Moments of a positive wave function for a hindered plane rotor

(a) A plane rotor has H = −d²/dθ² + V with V = −cos 2θ, on 2π-periodic functions and in units of its rotational constant. E₀ is its lowest energy. Enclose E₀ by the method of Handy and Bessis, with no trial state.
(b) As in (a), with V = −3 cos 2θ.

Bounds are rounded outwards (lower ones down, upper ones up). Gaps and percentages come from the rounded numbers as printed.

(a) The ground state has no node, so work among states even in θ. With c = cos θ ∈ [−1, 1], V = 1 − 2c².

The lowest eigenfunction ψ is positive, so μₙ = (c²ⁿ, ψ) are moments of a positive measure; set μ₀ = 1. Moving H onto the test function gives Eμₙ = (Hc²ⁿ, ψ), which fixes each next moment.

Eμ₀ = μ₀ − 2μ₁ gives μ₁ = (1 − E)/2. As 1 − c² ≥ 0, μ₀ − μ₁ ≥ 0, that is E ≥ −1. As c² ≥ 0, μ₁ ≥ 0, that is E ≤ 1.

Eμ₁ = −2μ₀ + 5μ₁ − 2μ₂ gives μ₂ = (E² − 6E + 1)/4. As c²(1 − c²) ≥ 0, μ₁ − μ₂ ≥ 0, that is −E² + 4E + 1 ≥ 0. Its real zeros are near −0.2361 and 4.24. It is negative on [−1, −0.24], so E₀ > −0.24. By Cauchy–Schwarz, μ₀μ₂ − μ₁² ≥ 0, that is E ≤ 0.

Eμ₂ = −12μ₁ + 17μ₂ − 2μ₃ gives μ₃ = (−E³ + 23E² − 79E − 7)/8. By Cauchy–Schwarz with weight 1 − c², (μ₀ − μ₁)(μ₂ − μ₃) − (μ₁ − μ₂)² ≥ 0, that is −3E³ + 8E² + 17E + 2 ≥ 0. Its real zeros are near −1.30, −0.125394 and 4.09. It is negative on [−0.24, −0.1254], so E₀ > −0.1254. By Cauchy–Schwarz with weight c², μ₁μ₃ − μ₂² ≥ 0, that is −3E³ + 16E² − 15E − 2 ≥ 0. Its real zeros are near −0.118121, 1.39 and 4.06. It is negative on [−0.1181, 0], so E₀ < −0.1181.

Eμ₃ = −30μ₂ + 37μ₃ − 2μ₄ gives μ₄ = (E⁴ − 60E³ + 870E² − 2556E − 319)/16. By Cauchy–Schwarz with weight c² − c⁴, (μ₁ − μ₂)(μ₃ − μ₄) − (μ₂ − μ₃)² ≥ 0, that is −5E⁵ + 120E⁴ − 710E³ + 1088E² + 603E + 56 ≥ 0. Its real zeros are near −0.323, −0.121816, 4.10, 4.34 and 16.0. It is negative on [−0.1254, −0.1219], so E₀ > −0.1219. By Cauchy–Schwarz with weight c⁴, μ₂μ₄ − μ₃² ≥ 0, that is −5E⁵ + 136E⁴ − 1054E³ + 2492E² − 437E − 92 ≥ 0. Its real zeros are near −0.121680, 0.331, 4.10, 7.01 and 15.9. It is negative on [−0.1216, −0.1181], so E₀ < −0.1216.

So −0.12190 ≤ E₀ ≤ −0.12160, a gap of 0.034% of the zero-point energy (0.878). Numerically (uncertified) E₀ ≈ −0.121766. On the same scale the lower bounds −1.00000, −0.24000, −0.12540 and −0.12190 miss it by 100%, 13%, 0.41% and 0.015%, and the upper bounds 1.00000, 0.00000, −0.11810 and −0.12160 by 128%, 14%, 0.42% and 0.019%.

(b) With c = cos θ ∈ [−1, 1], V = 3 − 6c².

Eμ₀ = 3μ₀ − 6μ₁ gives μ₁ = (3 − E)/6. As 1 − c² ≥ 0, μ₀ − μ₁ ≥ 0, that is E ≥ −3. As c² ≥ 0, μ₁ ≥ 0, that is E ≤ 3.

Eμ₁ = −2μ₀ + 7μ₁ − 6μ₂ gives μ₂ = (E² − 10E + 9)/36. As c²(1 − c²) ≥ 0, μ₁ − μ₂ ≥ 0, that is −E² + 4E + 9 ≥ 0. Its real zeros are near −1.6056 and 5.61. It is negative on [−3, −1.61], so E₀ > −1.61. By Cauchy–Schwarz, μ₀μ₂ − μ₁² ≥ 0, that is E ≤ 0.

Eμ₂ = −12μ₁ + 19μ₂ − 6μ₃ gives μ₃ = (−E³ + 29E² − 127E − 45)/216. By Cauchy–Schwarz with weight 1 − c², (μ₀ − μ₁)(μ₂ − μ₃) − (μ₁ − μ₂)² ≥ 0, that is −E³ + 19E + 18 ≥ 0. Its real zeros are near −3.77, −1.00000 and 4.77. It is negative on [−1.61, −1.001], so E₀ > −1.001. By Cauchy–Schwarz with weight c², μ₁μ₃ − μ₂² ≥ 0, that is −E³ + 8E² − 13E − 18 ≥ 0. Its real zero is near −0.86919. It is negative on [−0.869, 0], so E₀ < −0.869.

Eμ₃ = −30μ₂ + 39μ₃ − 6μ₄ gives μ₄ = (E⁴ − 68E³ + 1078E² − 3108E − 3375)/1296. By Cauchy–Schwarz with weight c² − c⁴, (μ₁ − μ₂)(μ₃ − μ₄) − (μ₂ − μ₃)² ≥ 0, that is −5E⁵ + 120E⁴ − 630E³ − 448E² + 5067E + 4536 ≥ 0. Its real zeros are near −2.05, −0.939423, 4.74, 6.18 and 16.1. It is negative on [−1.001, −0.9395], so E₀ > −0.9395. By Cauchy–Schwarz with weight c⁴, μ₂μ₄ − μ₃² ≥ 0, that is −5E⁵ + 168E⁴ − 1806E³ + 5972E² − 1413E − 8100 ≥ 0. Its real zeros are near −0.932187, 1.83 and 4.73. It is negative on [−0.9321, −0.869], so E₀ < −0.9321.

Eμ₄ = −56μ₃ + 67μ₄ − 6μ₅ gives μ₅ = (−E⁵ + 135E⁴ − 5298E³ + 65590E² − 162189E − 211005)/7776. As c⁴(1 − c²)³ ≥ 0, μ₂ − 3μ₃ + 3μ₄ − μ₅ ≥ 0, that is E⁵ − 117E⁴ + 4182E³ − 49102E² + 117801E + 157059 ≥ 0. Its real zeros are near −0.937173, 4.75, 16.1, 35.7 and 61.4. It is negative on [−0.9395, −0.9372], so E₀ > −0.9372. As c⁶(1 − c²)² ≥ 0, μ₃ − 2μ₄ + μ₅ ≥ 0, that is −E⁵ + 123E⁴ − 4518E³ + 53698E² − 129465E − 172125 ≥ 0. Its real zeros are near −0.936417, 4.75, 16.1, 35.9 and 67.3. It is negative on [−0.9364, −0.9321], so E₀ < −0.9364.

So −0.93720 ≤ E₀ ≤ −0.93640, a gap of 0.039% of the zero-point energy (2.06). Numerically (uncertified) E₀ ≈ −0.936818. On the same scale the lower bounds −3.00000, −1.61000, −1.00100, −0.93950 and −0.93720 miss it by 100%, 33%, 3.1%, 0.13% and 0.019%, and the upper bounds 3.00000, 0.00000, −0.86900, −0.93210 and −0.93640 by 191%, 45%, 3.3%, 0.23% and 0.020%.